Ground-state bootstrap of a pair of quartic oscillators

On the whole of ℝ², with ħ = 1, H = ½(p_x² + p_y²) + V and
  V = 0.5(x² + y²) + 0.1(x⁴ + y⁴) + xy − x².
Bound the ground energy E₀ on both sides.

Bounds, including derived ones, are rounded outwards (lower ones down, upper ones up). Widths and growth factors come from the printed numbers, and keep two significant digits.

Expanded, V = 0.1x⁴ + 0.1y⁴ − 0.5x² + xy + 0.5y². The ground state is invariant under (x, y) → (−x, −y). The partial derivatives of V are
  V_x = 0.4x³ − x + y
  V_y = 0.4y³ + x + y
Stationarity, ⟨[H, O]⟩ = 0, gives
  O = xp_x: ⟨p_x²⟩ = 0.4⟨x⁴⟩ − ⟨x²⟩ + ⟨xy⟩
  O = yp_y: ⟨p_y²⟩ = 0.4⟨y⁴⟩ + ⟨xy⟩ + ⟨y²⟩
  O = xp_y − yp_x: −0.4⟨x³y⟩ + 0.4⟨xy³⟩ + ⟨x²⟩ + 2⟨xy⟩ − ⟨y²⟩ = 0
So E₀ = ⟨ε⟩, with ε = 0.3x⁴ + 0.3y⁴ − x² + 2xy + y².

Every state has ⟨O†O⟩ ≥ 0, and the ground state also has ⟨O†[H, O]⟩ ≥ 0, as O cannot lower its energy. For O = ∂_x + W, with a polynomial W, these are ⟨P⟩ ≥ 0 and ⟨N⟩ ≥ 0, where
  P = xV_x + W² − W_x, N = ½V_xx − 2WV_x + 0.5|∇W|², and likewise in the other variables.

From below:
  O = ∂_x + 0.5x + 0.6y: P₁ = 0.4x⁴ − 0.75x² + 1.6xy + 0.36y² − 0.5
  O = ∂_y + 0.6x + 1.1y: P₂ = 0.4y⁴ + 0.36x² + 2.32xy + 2.21y² − 1.1
  ε − 0.5P₁ − 0.5P₂ = 0.1x⁴ + 0.1y⁴ − 0.805x² + 0.04xy − 0.285y² + 0.8
This equals −1.16 + Σ vᵀGv, where the positive pivots of G's Gaussian elimination show that it is a sum of squares:
  v = (y², x², 1), G = [0.1, 0, −0.1595; 0, 0.1, −0.409; −0.1595, −0.409, 1.96], pivots ≈ 0.10, 0.10, 0.033
  v = (y, x), G = [0.034, 0.02; 0.02, 0.013], pivots ≈ 0.034, 0.0012
Hence E₀ ≥ −1.16.

From above:
  O = ∂_x + 0.614x + 0.114y: N₃ = −0.4912x⁴ − 0.0912x³y + 1.828x² − xy − 0.228y² − 0.305004
  O = ∂_y + 0.114x + 1.4y: N₄ = −0.0912xy³ − 1.12y⁴ − 0.228x² − 3.028xy − 2.2y² + 1.486498
  −ε − 0.7N₃ − 0.4N₄ = 0.04384x⁴ + 0.06384x³y + 0.03648xy³ + 0.148y⁴ − 0.1884x² − 0.0888xy + 0.0396y² − 0.3810964
This equals −0.68 + vᵀGv:
  v = (y², xy, x², 1), G = [0.148, 0.01824, −0.03, 0.0198; 0.01824, 0.06, 0.03192, −0.0444; −0.03, 0.03192, 0.04384, −0.0942; 0.0198, −0.0444, −0.0942, 0.2989036], pivots ≈ 0.15, 0.058, 0.016, 0.020
Hence E₀ ≤ 0.68.

Give weight 1 to x and y and weight 2 to each momentum. Both conditions, for all O up to a total weight, and stationarity, for products of two such O, form a semidefinite program in the moments. Its least and greatest ⟨H⟩ bound E₀, and its duals are checked exactly. The width between the bounds is relative to the zero-point energy, E₀ − min V ≈ 1.67.

constraints | free moments | lower | upper | width | seconds
⟨V⟩ with position moments only | 8 | −1.8751 | none | — | 0.02
weight 2, without ⟨O†[H, O]⟩ ≥ 0 | 7 | −1.11 | none | — | 0.03
weight 2 (8 operators) | 7 | −1.11 | 0.32 | 0.86 | 0.04
weight 3 (16 operators) | 15 | −0.292 | 0.23 | 0.31 | 0.07
weight 4 (30 operators) | 24 | −0.2100 | −0.134 | 0.046 | 0.2
weight 5 (50 operators) | 39 | −0.20426 | −0.187 | 0.010 | 0.5
weight 6 (80 operators) | 55 | −0.2040117 | −0.20379 | 1.3×10⁻⁴ | 3
weight 7 (120 operators) | 79 | −0.20400877 | −0.20400867 | 6.0×10⁻⁸ | 13

Trial states give E₀ ≤ −0.146 (Hartree product) and E₀ ≤ −0.20400874 (44 oscillator states a variable). The bootstrap's upper bound passes the first at weight 5.

With constraints left out at weight 6, each bound's distance from the opposite end of the best interval, [−0.20400877, −0.20400874], grows by the factor in brackets:

restriction | lower | upper
momenta appear in no product | −0.35 (×49000) | 0.23 (×2000)
no O above weight 2 mixes variables | −0.2060 (×670) | −0.179 (×110)
⟨O†O⟩ only without momenta | −0.2040174 (×2.9) | −0.1986 (×25)
⟨O†[H, O]⟩ ≥ 0 only to weight 5, stationarity kept | −0.20426 (×85) | −0.187 (×78)
no O of weight 6 acts on x | −0.20420 (×65) | −0.189 (×69)

The same constraints bound other means. The further columns are uncertified.

mean of | certified at weight 6 | a loose optimum at weight 2, without ⟨O†[H, O]⟩ ≥ 0 | Hartree product state
x² | [3.1078, 3.1094] | 4.027 | 3.32
y² | [1.22132, 1.22188] | 1.67 | 1.29
xy | [−1.62444, −1.62346] | −2.23 | −1.71
x⁴ | [13.5850, 13.5937] | 16.22 | 14.67
p_x² | [0.70269, 0.70367] | 0.23 | 0.83

The loose optimum has ⟨x⁴⟩/⟨x²⟩² = 1.00, as if |x| took a single value, while the true ratio is in [1.405, 1.408]. The variance of x is at least 3.107, so the dipole sum rule makes its polarizability at least 4 × 3.107² ≥ 38.613. The harmonic approximation min V + ½Σω, with min V ≈ −1.875 and ω ≈ 1.50, 2.11, gives −0.07, which is provably too high.